The vertical singlet–triplet gap of disulfane, by partitioning

Disulfane, HSSH, is a chain H–S–S–H with dihedral angle τ (0° is cis), with its middle bond along z. It has S–H = 1.36 Å, S–S = 2.10 Å, ∠HSS = 98° and τ = 90°. Ĥ is the Coulomb Hamiltonian of 12 electrons (22 more are frozen) in 9 orbitals: 6b² 7a² 7b² 8a² 8b² 9a² of Hartree–Fock (RHF) in cc-pVDZ, and the 3 virtual combinations closest to the STO-3G space. Its rounded integrals define a finite-basis problem, not the continuum one. Energies are in mEh, with totals counted from E(RHF) = −796.223 Eh. The Fock levels are 6b −886 (79% on S), 7a −590 (65% on S), 7b −546 (76% on S), 8a −473 (100% on S), 8b −385 (95% on S), 9a −382 (96% on S), 9b 221 (100% on S), 10a 388 and 10b 391 (51% on H). Percentages are uncertified weights of orbitals on sets of like atoms and, below, of vectors in excitations i → a of the RHF determinant (only the largest are listed). The active orbitals are then relaxed to minimize the mean energy of the two states below (CASSCF), and keep their names.

Bound G = E(triplet) − E(singlet) between the lowest states of each spin in these orbitals (labels in C₂), from growing sets of perturbatively selected configurations. Bounds are rounded outwards. Widths are taken from the printed bounds; other table entries, intermediate steps and diagnostics use unrounded values.

As an exception, the bounds on G come from the printed bounds on the two energies. The Ritz bound U is rounded up.

Each set starts from the heaviest configuration in its spin's lowest state, as found by an untimed diagonalization. The kept configurations give a Ritz bound U, with residual r. Replacing Ĥ's block among the others by anything smaller gives a lower bound, as a small Schur complement. Two choices are a flat floor q, and a scaled diagonal U + κ(D − U), with D each configuration's mean energy. The best q and κ are found from that whole block, and proved by Cholesky factorizations. For small r, the scaled bound is usually about U − e₂/κ, where e₂ = Σr²/(D − U) is the second-order correction.

The singlet (1280 ¹A states) starts from RHF's occupations. Its largest second-order terms are 7.60 (8a² → 9b²), 6.68 (7a 7b → 10a 10b) and 2.52 (7a 8a → 9b²). With a residual norm of 233.33 and q = 149, the flat bound is 75.53 − √(73.47² + 233.33²) > −169.2.
kept | ms | U | ‖r‖ | q | flat bound | e₂ | κ | scaled bound | state that limits κ
1 | 660 | 2.1 | 233 | 149 | −169.2 | 49.7 | 0.45 | −89.6 | 71% 8b → 9b
6 | 670 | −14.7 | 204 | 155 | −164.0 | 33.4 | 0.49 | −79.0 | 66% 8b → 9b
24 | 650 | −34.7 | 130 | 163 | −106.3 | 12.9 | 0.54 | −58.5 | 69% 8b → 9b
86 | 450 | −46.3 | 55.5 | 376 | −55.4 | 1.73 | 0.63 | −49.5 | 4.4% 8a 9a² → 9b 10a 10b
238 | 470 | −47.71 | 29.6 | 563 | −49.28 | 0.417 | 0.66 | −48.38 | 7.0% 7a 9a² → 9b 10a 10b
576 | 840 | −48.093 | 11.3 | 585 | −48.314 | 0.0560 | 0.73 | −48.174 | 14% 8b 9a² → 9b 10a²
With 238 kept, the scaled bound is 0.23 under the uncertified −48.151, and the flat one 1.1. Plain U − e₂ is no bound: with 1 kept it gives −47.6, above that −48.151.

The triplet (1716 ³B states) starts from 9a → 9b. Its largest second-order terms are 7.23 (7a 7b 9a → 9b 10a 10b), 6.88 (8a 8b → 9b²) and 3.47 (7b 8a → 9b²). With a residual norm of 225.10 and q = 188, the flat bound is 178.76 − √(9.24² + 225.10²) ≈ −46.6.
kept | ms | U | ‖r‖ | q | flat bound | e₂ | κ | scaled bound | state that limits κ
1 | 1100 | 169.6 | 225 | 188 | −46.6 | 56.3 | 0.14 | 6.0 | 91% 8a → 9b
12 | 1300 | 153.7 | 203 | 191 | −52.7 | 38.9 | 0.25 | 40.6 | 88% 8a → 9b
28 | 1000 | 137.5 | 155 | 197 | 3.6 | 20.6 | 0.34 | 83.9 | 89% 8a → 9b
105 | 1200 | 124.3 | 102 | 366 | 75.0 | 7.70 | 0.55 | 109.8 | 54% 9a → 10b
306 | 1200 | 117.4 | 44.5 | 393 | 84.2 | 1.07 | 0.61 | 115.4 | 23% 8b 9a → 10a²
778 | 2500 | 116.47 | 19.0 | 843 | 115.93 | 0.175 | 0.71 | 116.20 | 11% 7a 8b 9a → 10a 10b²
With 306 kept, the scaled bound is 0.88 under the uncertified 116.280, and the flat one 32. Plain U − e₂ is no bound: with 28 kept it gives 116.9, above that 116.280. Ignoring the signs outside the kept 306, as Gershgorin's discs do, would cut κ from 0.61 to −0.60.

Factorizations show that no other symmetry of either spin in this space falls below its bound. Row by row, with the better lower bound, G lies in [3.9, 259.2], [55.3, 232.7], [118.6, 196.0], [156.1, 173.8], [163.11, 165.78] and [164.293, 164.644]. The last is [4.4706, 4.4802] eV, with a width of 0.21% of the uncertified |G| = 164.4 mEh. In this space the singlet is lower, as row 1 is the first to show.

Varying S–S, with new orbitals and about 45% kept:
S–S | singlet | energy | triplet | energy | G
1.80 Å | ¹A, 96% RHF's occupations | [2.643, 2.740] | ³B, 92% 9a → 9b | [234.17, 234.61] | [231.430, 231.967]
2.10 Å | ¹A, 95% RHF's occupations | [−48.174, −48.093] | ³B, 93% 9a → 9b | [116.20, 116.47] | [164.293, 164.644]
2.50 Å | ¹A, 91% RHF's occupations | [−29.835, −29.786] | ³B, 86% 9a → 9b | [51.74, 51.85] | [81.526, 81.685]
2.80 Å | ¹A, 84% RHF's occupations | [−9.285, −9.247] | ³B, 47% 9a → 9b | [34.228, 34.308] | [43.475, 43.593]
3.40 Å | ¹A, 68% RHF's occupations | [14.178, 14.187] | ³B, 52% 8a → 9b | [23.750, 23.796] | [9.563, 9.618]

So G falls at each step from 1.80 Å to 3.40 Å.